Cluster expansion of a lattice gas on the NbO net: how to share the energy among clusters

The infinite NbO net consists of the integer points (x, y, z) with one or two odd coordinates, with metric R² = x² + y² + z². Each site has an occupation n = 0 or 1, and H = Σ V nᵢnⱼ + Σ W nᵢnⱼnₖ − Σ μ nᵢ, counting each pair once, with couplings labelled by symmetry class. W acts on every image of the right triangle (1,0,0), (0,1,0), (1,1,0) (4 per site).

class | R² | example | pairs per site
1 | 1 | (1,0,0) to (1,1,0) | 2

Bound the ground-state energy per site, E₀, for (V₁, W, μ) = (4, −1, 5), (3, 1, 18) and (8, −2, 17).

With spatial averages θ = ⟨n⟩, P = ⟨nᵢnⱼ⟩ and T = ⟨nᵢnⱼnₖ⟩, the energy per site is E = 2V₁P₁ + 4WT − μθ. If a cluster's energy ε averages to E over its symmetry images, then E₀ ≥ min ε. Equal shares divide each coefficient by the number of such terms in the cluster. Optimized shares, from a linear program, move weight between terms that are congruent under the lattice's symmetries. Consistent marginals also allow differences of congruent products that are not in H, which average to zero too. Every bound is checked exactly on all states. The clusters need not be nested, and a site's letter also stands for its value.

sites | cluster | terms in θ, P₁, T | states up to symmetry
6 | a (1,0,0), b (0,1,0), c (1,1,0), d (0,0,1), e (1,0,1), f (0,1,1) | 6, 6, 6 | 13
10 | a (0,1,0), b (2,1,0), c (0,0,1), d (2,0,1), e (0,1,1), f (2,1,1), g (0,2,1), k (2,2,1), l (0,1,2), m (2,1,2) | 10, 8, 8 | 123
13 | a (1,0,0), b (0,1,0), c (1,1,0), d (2,1,0), e (1,2,0), f (0,0,1), g (1,0,1), k (2,0,1), l (0,1,1), m (2,1,1), o (0,2,1), p (1,2,1), r (2,2,1) | 13, 16, 20 | 1236

The 6-site cluster can be checked by hand. The table below lists its states up to symmetry, with their sums of the terms in θ, P₁, T, and their energies.
For (4, −1, 5), equal shares for (θ, P₁, T) are (−5/6, 4/3, −2/3), which gives ε₁ ≥ −5/2.
For (3, 1, 18), equal shares are (−3, 1, 2/3), which gives ε₂ ≥ −10.
For (8, −2, 17), equal shares are (−17/6, 8/3, −4/3), which gives ε₃ ≥ −9.

abcdef | sums of its terms | 6ε₁ | 3ε₂ | 6ε₃
000000 | 0, 0, 0 | 0 | 0 | 0
000001 | 1, 0, 0 | −5 | −9 | −17
000011 | 2, 0, 0 | −10 | −18 | −34
000101 | 2, 1, 0 | −2 | −15 | −18
000111 | 3, 2, 1 | −3 | −19 | −27
001011 | 3, 0, 0 | −15 | −27 | −51
001100 | 2, 0, 0 | −10 | −18 | −34
001101 | 3, 1, 0 | −7 | −24 | −35
001111 | 4, 2, 1 | −8 | −28 | −44
010111 | 4, 3, 2 | −4 | −23 | −36
011110 | 4, 2, 0 | −4 | −30 | −36
011111 | 5, 4, 3 | −5 | −27 | −45
111111 | 6, 6, 6 | −6 | −24 | −54

For (4, −1, 5), take particles only where x + y + z ≡ 0 mod 2 (6-site cell, space group Pm-3m). Its moments (θ, P₁, T) are (1/2, 0, 0), so E₀ ≤ −5/2. The table gives a lowest state of each cluster under equal shares, and its lower bounds. Gaps, in brackets, are relative to the ordering energy (a uniformly random configuration’s energy minus this one’s), −1 + 5/2 = 3/2. Consistent marginals gain nothing over optimized shares on these clusters. An entry “same” repeats the bound to its left.

sites | lowest state | equal | optimized
6 | 001011 | −5/2 | same
10 | 1111001111 | −4 (100%) | −5/2
13 | 1101110100101 | −40/13 (38%) | −5/2

So E₀ = −5/2. On 10 sites equal shares pick 1111001111, which, averaged over the cluster's symmetries, gives ⟨e⟩ = 0 but ⟨a⟩ = 1, although these are congruent.

For (3, 1, 18), take vacancies only where x + y ≡ 0 mod 2 (3-site cell, space group I4/mmm). Its moments are (2/3, 1/3, 0), so E₀ ≤ −10. Gaps, in brackets, are relative to the ordering energy, −7 + 10 = 3. Consistent marginals gain nothing over optimized shares on these clusters.

sites | lowest state | equal | optimized
6 | 011110 | −10 | same
10 | 1111001111 | −72/5 (147%) | −10
13 | 1101110100101 | −144/13 (36%) | −10

So E₀ = −10.

For (8, −2, 17), take the full lattice. Its moments are (1, 1, 1), so E₀ ≤ −9. Gaps, in brackets, are relative to the ordering energy, −11/2 + 9 = 7/2. Consistent marginals gain nothing over optimized shares on these clusters.

sites | lowest state | equal | optimized
6 | 111111 | −9 | same
10 | 1111001111 | −68/5 (131%) | −9
13 | 1101110100101 | −136/13 (42%) | −9

So E₀ = −9.

The linear programs for the two largest clusters took 0.06 s on 10 sites and 0.6 s on 13 sites.